Order of two Bloch levels at Γ in a tetragonal lattice with space group P4₂/mmc

A particle in the infinite continuum has H = −∇² + V, with

V = −0.1 C₁ + 0.1 C₂
C₁ = cos x + cos y
C₂ = cos x cos z − cos y cos z

The coordinates are the phases bᵢ·r of the cell's reciprocal basis, so ∇² = ∂x² + ∂y² + 0.25∂z², with energies in units of ħ²b₁²/2m. Reciprocal vectors G = (h, j, l) have integer entries, and |G|² = h² + j² + 0.25l².

At Bloch vector k = (0, 0, 0), sector A is even under (x, y, z) → (−x, y, z) and (x, y, −z), and odd under (y, −x, z + π). Sector B is even under (−x, y, z), and odd under (−y, −x, z + π) and (−x, y, −z). Bound their lowest levels, E_A and E_B, and Δ = E_B − E_A.

Bounds are rounded outwards (lower ones down, upper ones up). Percentages, and bounds on Δ for this V, come from the printed numbers.

Term by term V ≥ −(0.1×2 + 0.1×2) = −0.4, and subdividing the cell proves V ≥ v = −0.201.

Sector A has symmetrized waves of kinetic energy 0.25, 1, 1.25, …, of which eight are needed.

function | kinetic energy t | mean square
f₁ = cos z | 0.25 | 1/2
f₂ = cos x − cos y | 1 | 1
f₃ = cos x cos z + cos y cos z | 1.25 | 1/2
f₄ = cos x cos 2z − cos y cos 2z | 2 | 1/2
f₅ = cos x cos y cos z | 2.25 | 1/8
f₆ = cos 2x − cos 2y | 4 | 1
f₇ = cos 2x cos z + cos 2y cos z | 4.25 | 1/2
f₈ = cos 2x cos 2z − cos 2y cos 2z | 5 | 1/2

C₁f₁ = f₃
C₂f₁ = (1/2) f₂ + (1/2) f₄
Vf₁ = 0.05 f₂ − 0.1 f₃ + 0.05 f₄
C₁f₃ = f₁ + 2 f₅ + (1/2) f₇
C₂f₃ = (1/4) f₆ + (1/4) f₈
Vf₃ = −0.1 f₁ − 0.2 f₅ + 0.025 f₆ − 0.05 f₇ + 0.025 f₈

So f₁ has energy θ = 0.25, and squared couplings (after normalization) w₂ = 0.05²×2 = 0.005, w₃ = 0.1² = 0.01 and w₄ = 0.05² = 0.0025. Orthogonal to f₁ and f₃, H ≥ t + v ≥ 1 − 0.201 = 0.799. So E = 0.2297 is a lower bound if the Schur complement of H − E on f₁ and f₃ is nonnegative. Each other function lowers that by at most the product of its couplings over t + v − E, which leaves 1/2 × [[a, b], [b, c]], with
a = 0.0203 − 0.005/0.5693 − 0.0025/1.5693 ≥ 0.00992
c = 1.0203 − 0.01/1.8193 − 0.00125/3.5693 − 0.0025/3.8193 − 0.000625/4.5693 ≥ 1.01366
b = −0.1
As a > 0 and ac ≥ b², E_A ≥ 0.2297. From above, f₁ + u f₃ has energy (0.25 − 0.2 u + 1.25 u²)/(1 + u²), and u = 0.099 gives E_A ≤ 0.2401.

Sector B starts at t = 0.25, 1.25, 2, …, of which six are needed.

function | t | mean square
g₁ = sin z | 0.25 | 1/2
g₂ = cos x sin z + cos y sin z | 1.25 | 1/2
g₃ = cos x sin 2z − cos y sin 2z | 2 | 1/2
g₄ = cos x cos y sin z | 2.25 | 1/8
g₅ = cos 2x sin z + cos 2y sin z | 4.25 | 1/2
g₆ = cos 2x sin 2z − cos 2y sin 2z | 5 | 1/2

C₁g₁ = g₂
C₂g₁ = (1/2) g₃
Vg₁ = −0.1 g₂ + 0.05 g₃
C₁g₂ = g₁ + 2 g₄ + (1/2) g₅
C₂g₂ = (1/4) g₆
Vg₂ = −0.1 g₁ − 0.2 g₄ − 0.05 g₅ + 0.025 g₆

Here θ = 0.25, and w₂ = 0.1² = 0.01 and w₃ = 0.05² = 0.0025. Keeping g₁ and g₂, with E = 0.2384 below 2 − 0.201:
a = 0.0116 − 0.0025/1.5606 ≥ 0.00999
c = 1.0116 − 0.01/1.8106 − 0.0025/3.8106 − 0.000625/4.5606 ≥ 1.00528
b = −0.1
As a > 0 and ac ≥ b², E_B ≥ 0.2384. From above, g₁ + u g₂ has energy (0.25 − 0.2 u + 1.25 u²)/(1 + u²), and u = 0.099 gives E_B ≤ 0.2401.

So far −0.0017 ≤ Δ ≤ 0.0104, which leaves the order open. Now let P project on a sector's n functions of least kinetic energy, listed above or not. Ritz's upper bound ignores the rest. Schur's lower bound keeps the couplings to them, but lowers V to −0.201 among them. Aronszajn's lowers W = V + 0.201 ≥ 0 to WP(PWP)⁻¹PW, and also bounds the second level, which Temple's inequality needs.

sector | n | Ritz (upper) | Schur | Aronszajn | Temple | (upper − best lower)/splitting | time
A | 1 | 0.250 | 0.227 | 0.229 | 0.219 | 326% | 9 ms
A | 3 | 0.2337 | 0.2320 | 0.2320 | 0.2302 | 26% | 14 ms
A | 7 | 0.232245 | 0.232202 | 0.232203 | 0.232038 | 0.65% | 9 ms
A | 17 | 0.23220495 | 0.23220493 | 0.23220493 | 0.23220483 | 0.00031% | 8 ms
B | 1 | 0.250 | 0.236 | 0.236 | 0.235 | 217% | 7 ms
B | 3 | 0.238693 | 0.238639 | 0.238641 | 0.238571 | 0.81% | 8 ms
B | 8 | 0.2386476 | 0.2386440 | 0.2386441 | 0.2386319 | 0.054% | 9 ms
B | 19 | 0.23864424 | 0.23864423 | 0.23864423 | 0.23864421 | 0.00016% | 9 ms

Hence 0.00643928 ≤ Δ ≤ 0.00643931, and A is lower. Among all the levels at this k (uncertified), E_A is band 2 and E_B is band 3.

First-order perturbation theory gives Δ = 0, missing the splitting. Second order gives 0.25 − 0.005/0.75 − 0.01/1 − 0.0025/1.75 ≈ 0.231905 for A, which is provably too low, by about 4.7% of |Δ|. For B it gives 0.25 − 0.01/1 − 0.0025/1.75 ≈ 0.238571, which is provably too low, by about 1.1% of |Δ|.

With λV in place of V, the two unrounded second-order sums predict Δ ≈ 0.006667 λ².

λ | predicted | certified Δ
−1 | 0.00667 | [0.00643, 0.00644]
0.25 | 0.000417 | [0.000415, 0.000416]
0.5 | 0.00167 | [0.00165, 0.00166]
1 | 0.00667 | [0.00643, 0.00644]
2 | 0.0267 | [0.0234, 0.0235]
4 | 0.107 | [0.0703, 0.0704]